Quantum energy of scalar vibrations on a three-dimensional net with coordination 4 at T = 1/4

The infinite net has sites A, B, C and D in each cell (r₁,r₂,r₃). The bonds are A–B, A–C(1,0,0), A–C(1,0,−1), A–D(0,−1,−1), B–C, B–D, B–D(0,0,−1), C–D(0,−1,0) and their translates, where a bare letter means cell 0. Each site has one displacement u, with mass 1. Bonds have energy ½κ(u − u′)², with κ = 1 on every bond. With ħ and Boltzmann's constant 1, bound W, the excess of the quantum over the classical mean energy per mode.

Bounds are rounded outwards (lower ones down, upper ones up), and the gaps between them come from the printed numbers.

W is the mean of g = T(y coth y − 1), y = 2√x, over the eigenvalues x = ω² of D, the matrix of force constants. As a sum of 2Tx/(x + ν²) over Matsubara frequencies ν, g(x) has derivatives of alternating sign. The largest absolute row sum of D is 8, so x ≤ 8.

Summing the squares in a row of Dᵏ gives the diagonal of D²ᵏ.
D²: 4² + 4×1² = 20; D⁴: 20² + 4×8² + 12×1² = 668; D⁶: 112² + 4×55² + 12×12² + 2×3² + 6×2² + 18×1² = 26432; D⁸: 668² + 4×368² + 4×109² + 4×108² + 4×107² + 2×48² + 6×32² + 18×16² + 12×3² + 12×2² + 24×1² = 1143436.

For k = 0, 1, …, the moments mₖ = ⟨xᵏ⟩ begin 1, 4, 20, 112, 668, 4144, 26432, 172288. The means of (8 − x)xᵏ begin 4, 12, 48, 228, 1200, 6720.

A Gauss, Radau or Lobatto rule replaces the spectrum by a few weighted nodes with the same moments up to order K, fixing none, one or both ends of x's range as nodes. The others are the roots of a polynomial that is orthogonal under the weight which vanishes at those ends. The rule integrates a Hermite interpolant of g, whose remainder has one sign, so rules with a node at 0 give lower bounds and the others upper bounds.
K = 1: Lobatto gives (1/2) g(0) + (1/2) g(8), so W ≥ 0.582.
   Gauss gives g(4), so W ≤ 0.751.
K = 2: Radau gives (1/5) g(0) + (4/5) g(5), so W ≥ 0.694.
   Radau gives (4/5) g(3) + (1/5) g(8) ≈ 0.49418 + 0.23285, so W ≤ 0.728.
K = 3: Lobatto gives (1/8) g(0) + (3/4) g(4) + (1/8) g(8) ≈ 0 + 0.5630 + 0.1455, so W ≥ 0.7085.
   Gauss, from the roots of x² − 8x + 12, gives (1/2) g(2) + (1/2) g(6) ≈ 0.23103 + 0.48744, so W ≤ 0.7185.
K = 4: Radau, from the roots of x² − 9x + 17, gives (1/17) g(0) + 0.535847 g((9 − √13)/2) + 0.405329 g((9 + √13)/2) ≈ 0 + 0.307291 + 0.407508, so W ≥ 0.7147.
   Radau, from the roots of x² − 7x + 9, gives 0.40533 g((7 − √13)/2) + 0.53585 g((7 + √13)/2) + (1/17) g(8) ≈ 0.16559 + 0.48313 + 0.06849, so W ≤ 0.7173.
K = 5: Lobatto, from the roots of x² − 8x + 13, gives (1/26) g(0) + 0.46154 g(4 − √3) + 0.46154 g(4 + √3) + (1/26) g(8) ≈ 0 + 0.23383 + 0.43719 + 0.04478, so W ≥ 0.71580.
   Gauss, from the roots of x³ − 12x² + 41x − 36, gives 0.2857143 g(4 − √7) + (3/7) g(4) + 0.2857143 g(4 + √7) ≈ 0.0980115 + 0.3217162 + 0.2968724, so W ≤ 0.71661.
K = 6: Radau, from the roots of 3x³ − 41x² + 168x − 193, gives (5/193) g(0) + 0.383919 g(1.92801) + 0.3932405 g(4.82950) + 0.1969338 g(6.90916) ≈ 0 + 0.17263 + 0.33392 + 0.20960, so W ≥ 0.71615.
   Radau, from the roots of 3x³ − 31x² + 88x − 63, gives 0.19693 g(1.0908) + 0.393241 g(3.17050) + 0.38392 g(6.072) + (5/193) g(8) ≈ 0.05681 + 0.25236 + 0.37709 + 0.03016, so W ≤ 0.71642.

Gaps are relative to the last row's midpoint, W ≈ 0.716, and some odd K are skipped.
K | W ≥ | W ≤ | gap/W
6 | 0.71615 | 0.71642 | 0.038%
7 | 0.716247 | 0.716338 | 0.013%
8 | 0.716292 | 0.716321 | 0.0041%
10 | 0.7163070 | 0.7163103 | 0.00046%
12 | 0.71630864 | 0.71630902 | 5.3×10⁻⁵%
These rules and 16 exact moments took 0.1 s. The Wigner–Kirkwood series begins 4/3 − 16/9 + 512/135 − 42752/4725 ≈ −5.700, with growing terms. At K = 8, knowing only x ≤ 16 gives W ≤ 0.716330, and having no ceiling W ≤ 0.716338, which multiply the gap by 1.3 and 1.6.

Taking diagonal elements on B alone, with moments 1, 4, 20, 112, 668, 4144, …, bounds its kinetic energy per coordinate: 0.48315432 ≤ ⟨p²/2m⟩ ≤ 0.48315451, where classically it is 1/8.